The best order of 9 unequal inverse-square repellers on a ring

9 classical particles move on a circle of radius 1: 4 of kind A (charge q = 1), 2 of kind B (charge q = 3), 1 of kind C (charge q = 4), 1 of kind D (charge q = 6) and 1 of kind E (charge q = 9). A pair at chord distance r adds qq′/r². Find the order in the ground state, and enclose its energy E₀.

Bounds, including the cost of other orders, are rounded outwards (lower ones down, upper ones up), and the closest rival's energy down and its slack up. Percentages come from the printed bounds.

Clusters first. Each pair is best off diametrically opposite, which gives AA 6 × 0.25, AB 8 × 0.75, AC 4 × 1, AD 4 × 1.5, AE 4 × 2.25, BB 1 × 2.25, BC 2 × 3, BD 2 × 4.5, BE 2 × 6.75, CD 1 × 6, CE 1 × 9, DE 1 × 13.5. So E₀ ≥ 85.75. The sum of a triple's three such pair energies has the minimum (certified as below) AAA 1.000 (×4), AAB 2.250 (×12), AAC 2.843 (×6), AAD 4.000 (×6), AAE 5.693 (×6), ABB 4.779 (×4), ABC 5.977 (×8), ABD 8.311 (×8), ABE 11.722 (×8), ACD 10.364 (×4), ACE 14.605 (×4), ADE 20.250 (×4), BBC 10.968 (×1), BBD 14.763 (×1), BBE 20.250 (×1), BCD 17.770 (×2), BCE 24.235 (×2), BDE 31.919 (×2), CDE 37.337 (×1). Each pair lies in 7 triples, and dividing the total by 7 gives E₀ ≥ 106.49. The 126 clusters of 4, divided by 21, give 126.46. The 126 clusters of 5, divided by 35, give 146.80.

In a fixed cyclic order a pair's angle θ stays between 0 and 2π, and with r = 2 sin(θ/2) its energy has a second derivative of at least (1/8)qq′. Under shifts δ with Σqδ = 0, the pairs' Taylor terms ½ × (1/8)qq′(δ − δ′)² add up to (29/16)Σqδ², as Σq = 29. So trial angles with net torques G (per radian) bound their whole order by E ≥ E_trial − Σ (4/29)G²/q. Take ABADACBAE at 0, 33.54, 66.53, 107.3, 148.44, 184.77, 231.63, 265.37, 312.74 degrees. For each later particle, a row gives the distance, the pair energy and the torque on that particle, each calculated from the angles.
A₁ | 0.577, 9.00902, 29.8959 | 1.097, 0.83094, 1.2667 | 1.611, 2.31236, 1.7017 | 1.925, 0.26996, 0.0763 | 1.998, 1.00173, −0.0417 | 1.8, 0.9255, −0.4477 | 1.47, 0.46265, −0.4267 | 0.802, 14.00441, −32.0091
B₂ | 0.568, 9.30323, 31.4172 | 1.2, 12.49413, 16.6527 | 1.686, 1.05557, 0.6738 | 1.937, 3.19734, 0.82 | 1.975, 2.30702, −0.3673 | 1.799, 0.92707, −0.4505 | 1.296, 16.06916, −18.8812
A₃ | 0.697, 12.36283, 33.2693 | 1.311, 0.58189, 0.6704 | 1.716, 1.35762, 0.8119 | 1.983, 0.76282, 0.0998 | 1.973, 0.25688, −0.0426 | 1.675, 3.20653, −2.0907
D₄ | 0.703, 12.15088, 32.3784 | 1.251, 15.32471, 19.1044 | 1.769, 5.75463, 3.0386 | 1.963, 1.55631, 0.3015 | 1.951, 14.18786, −3.2026
A₅ | 0.624, 10.28903, 31.3588 | 1.328, 1.70179, 1.9171 | 1.705, 0.34414, 0.2112 | 1.981, 2.29277, 0.3161
C₆ | 0.795, 18.97433, 43.7842 | 1.294, 2.39042, 2.8187 | 1.797, 11.14379, 5.4388
B₇ | 0.58, 8.9056, 29.367 | 1.3, 15.9676, 18.6594
A₈ | 0.803, 13.94317, 31.786
particle | G | slack
A₁ | −0.0154 | 3.3×10⁻⁵
B₂ | 0.0312 | 4.5×10⁻⁵
A₃ | −0.0342 | 0.00016
D₄ | 0.0034 | 2.7×10⁻⁷
A₅ | −0.0043 | 2.6×10⁻⁶
C₆ | 0.0117 | 4.7×10⁻⁶
B₇ | −0.0017 | 1.3×10⁻⁷
A₈ | −0.0074 | 7.6×10⁻⁶
E₉ | 0.0167 | 4.3×10⁻⁶
The rows' pair energies sum to 28.81657 + 45.35352 + 18.52857 + 48.97439 + 14.62773 + 32.50854 + 24.8732 + 13.94317. The minimum for ABADACBAE is therefore in [227.62543, 227.62569].

trial for ABADACBAE | lower | upper | gap/E₀
equal spacing | −258 | 235 | 217%
equilibrium rounded to 5° | 161 | 229 | 30%
equilibrium rounded to 1° | 223.7 | 227.7 | 1.8%
equilibrium rounded to 0.1° | 227.583 | 227.627 | 0.019%
Measured from the final upper bound, the cluster bounds leave 62%, 53%, 44% and 36%.

The closest rival, ABBADACAE, taken at 0, 33.58, 76.47, 109.34, 150.01, 191.23, 227.67, 264.82, 312.73, has the torques −0.011, 0.03, −0.033, 0.019, 0.01, 0.004, −0.035, 0.029, −0.014, so it can't go below its energy less its slack, 227.6422 − 0.0004 = 227.6418. Certifying all 420 orders (up to rotation and reflection) at their equilibria, in interval arithmetic, took 1.6 s. The table has the lowest 14 and the highest two.
rank | order | spacings, each to the nearest degree | E, at least
1 | ABADACBAE | 34, 33, 41, 41, 36, 47, 34, 47, 47 | 227.62568
2 | ABBADACAE | 34, 43, 33, 41, 41, 36, 37, 48, 47 | 227.6421
3 | ABADABCAE | 34, 33, 41, 41, 33, 47, 37, 48, 47 | 227.768
4 | AADACBBAE | 25, 41, 41, 36, 47, 43, 34, 47, 47 | 227.989
5 | ABADBACAE | 34, 33, 41, 53, 33, 36, 37, 48, 47 | 228.132
6 | AADABCBAE | 25, 41, 41, 33, 47, 47, 34, 47, 47 | 228.144
7 | AADABBCAE | 25, 41, 41, 33, 43, 47, 37, 48, 47 | 228.166
8 | ABACADBAE | 33, 32, 35, 36, 41, 53, 34, 48, 47 | 228.175
9 | ABABDACAE | 33, 32, 32, 53, 41, 36, 37, 48, 47 | 228.296
10 | ABBACADAE | 34, 43, 32, 35, 36, 41, 43, 49, 47 | 228.340
11 | ABACAEABD | 33, 32, 35, 37, 48, 48, 34, 53, 41 | 228.348
12 | AACADBBAE | 24, 35, 36, 41, 53, 43, 34, 47, 46 | 228.352
13 | ABACBADAE | 33, 32, 35, 46, 33, 41, 43, 49, 47 | 228.412
14 | ABACDABAE | 33, 32, 36, 57, 41, 33, 34, 47, 47 | 228.465
419 | AAAABCDEB | 22, 21, 22, 30, 46, 57, 72, 59, 31 | 237.53
420 | AAAABCEDB | 22, 21, 22, 30, 46, 64, 72, 52, 31 | 237.98
The first equilibrium's energy is at most 227.62569. So 227.62568 ≤ E₀ ≤ 227.62569, and the ground state is ABADACBAE. Any inequivalent order costs at least 0.016 more, about 0.0070% of E₀.